Quantum bond vibrations in a C₁₀H₁₀ skeleton with one six-membered ring

In a Su–Schrieffer–Heeger model without Coulomb terms, 10 π electrons in all, each of spin ½, move on 10 carbon atoms, bonded along 1–2–3–4–5–6–7–8–9–10, 3–8. The one-electron matrix h has −t on each of the 10 bonds, and each t is the coordinate of its own untruncated oscillator, with the potential (t − 1)²/κ and the quantum ω. In units of an unstrained bond's hopping, κ = 1 and ω = 0.1. Enclose the ground energy E, counted from the free oscillators' zero-point energy.

Bounds are rounded outwards (lower ones down, upper ones up), and both terms of a bond's energy are rounded so as to lower it. The tables' gaps come from the printed numbers.

At t = 1, det(x + h) = (x² − 2)²(x³ + 2x² − x − 1)(x³ − 2x² − x + 1). The occupied Hückel levels are −2.247, −1.414, −1.414, −0.802, −0.555, which before rounding give −12.865. A Lewis structure that doubles 1–2, 3–8, 4–5, 6–7, 9–10, at t = 2, gives E ≤ −5·3 = −15.

At any geometry the electrons' energy is at least −tr|X|, with X = h − μ, and tr|X| ≤ tr(A + XA⁻¹X)/2 for every matrix A > 0. That is quadratic in the t's, so H lies above a set of softened harmonic oscillators. For μ = 0 and a diagonal A, each atom adds −A/2. A bond gains −ct², with c the mean of 1/A on its two atoms, and its ground energy is −c/(1 − κc) + (ω/2)(√(1 − κc) − 1).
A = 2.4, as in McClelland's bound, gives E ≥ −10·1.2 − 10(0.7143 + 0.0119) = −19.262. Better, take A = 1.9 on the two atoms with one bond, 2.4 on the six atoms with two bonds and 2.8 on the two atoms with three bonds:
two bonds of type 1–2: c = 215/456, 1 − κc = 241/456, energy −0.8922 − 0.0137
three bonds of type 2–2: c = 5/12, 1 − κc = 7/12, energy −0.7143 − 0.0119
four bonds of type 2–3: c = 65/168, 1 − κc = 103/168, energy −0.6311 − 0.0109
one bond of type 3–3: c = 5/14, 1 − κc = 9/14, energy −0.5556 − 0.01
So E ≥ −(2·1.9 + 6·2.4 + 2·2.8)/2 − 2·0.9059 − 3·0.7262 − 4·0.642 − 1·0.5656 = −19.024.

From above, relaxing the bonds to t = 1 + κp, with p the bond order, moves the levels to −3.57, −2.35, −2.35, −1.47, −1.16, at an elastic cost of 4.498. From the unrounded levels, that determinant gives E ≤ −17.311, and mixing in states with one phonon and one electron–hole pair gives E ≤ −17.345 (30 ms). The unrounded levels' HOMO–LUMO gap goes from 1.110 to 2.320. The tables give upper minus lower bound relative to the upper bound's gain over Hückel, here 4.480. The choice A = |X|, with μ at the Fermi level, makes the inequality exact at one geometry. At the relaxed one its diagonal is 1.84, 2.26, 2.43, 2.17, 2.21, 2.21, 2.17, 2.43, 2.26, 1.84. The first two rows are worked above, and each later bound is a separate certificate with a full matrix A.
A | E ≥ | gap
a number | −19.262 | 43%
by number of bonds | −19.024 | 37%
|X| with every t ≈ 1.64 | −18.135 | 18%
|X| at the relaxed geometry | −17.469 | 2.8%
optimized (7 ms) | −17.468 | 2.7%

At the relaxed geometry the comparison potential touches the true one and is convex, so for classical nuclei that geometry is the global minimum (to 10⁻⁶ in energy). The optimized A leaves frequencies of 0.60, 0.61, 0.61, 0.65, 0.67, 0.70, 0.73, 0.76, 0.77, 0.79 times ω. Against the determinant it loses 0.157, 0.69% of that in the potential's minimum and 99.31% in zero-point energy, while the phonon admixture gains 0.034. Uncertified:
bonds | Hückel p | relaxed t | mean t in the lower bound
1–2, 9–10 | 0.90 | 1.95 | 1.94
2–3, 8–9 | 0.42 | 1.32 | 1.33
3–4, 7–8 | 0.62 | 1.64 | 1.63
3–8 | 0.56 | 1.60 | 1.59
4–5, 6–7 | 0.68 | 1.67 | 1.67
5–6 | 0.65 | 1.65 | 1.64

one change | range of relaxed t | E ≥, relaxed A | E ≥, optimized A | E ≤ | gap
ω = 0.03 | as above | −17.359 | −17.359 | −17.321 | 0.85%
ω = 0.3 | as above | −17.783 | −17.774 | −17.406 | 8.1%
ω = 0.5 | as above | −18.098 | −18.072 | −17.460 | 13%
ω = 1 | as above | −18.883 | −18.788 | −17.573 | 26%
κ = 0.1 | 1.04 to 1.09 | −13.326 | −13.326 | −13.309 | 3.8%
κ = 0.2 | 1.08 to 1.18 | −13.787 | −13.787 | −13.754 | 3.7%
κ = 0.3 | 1.12 to 1.28 | −14.248 | −14.247 | −14.200 | 3.5%
κ = 1.2 | 1.37 to 2.14 | −18.391 | −18.390 | −18.250 | 2.6%
κ = 1.5 | 1.43 to 2.44 | −19.775 | −19.774 | −19.611 | 2.4%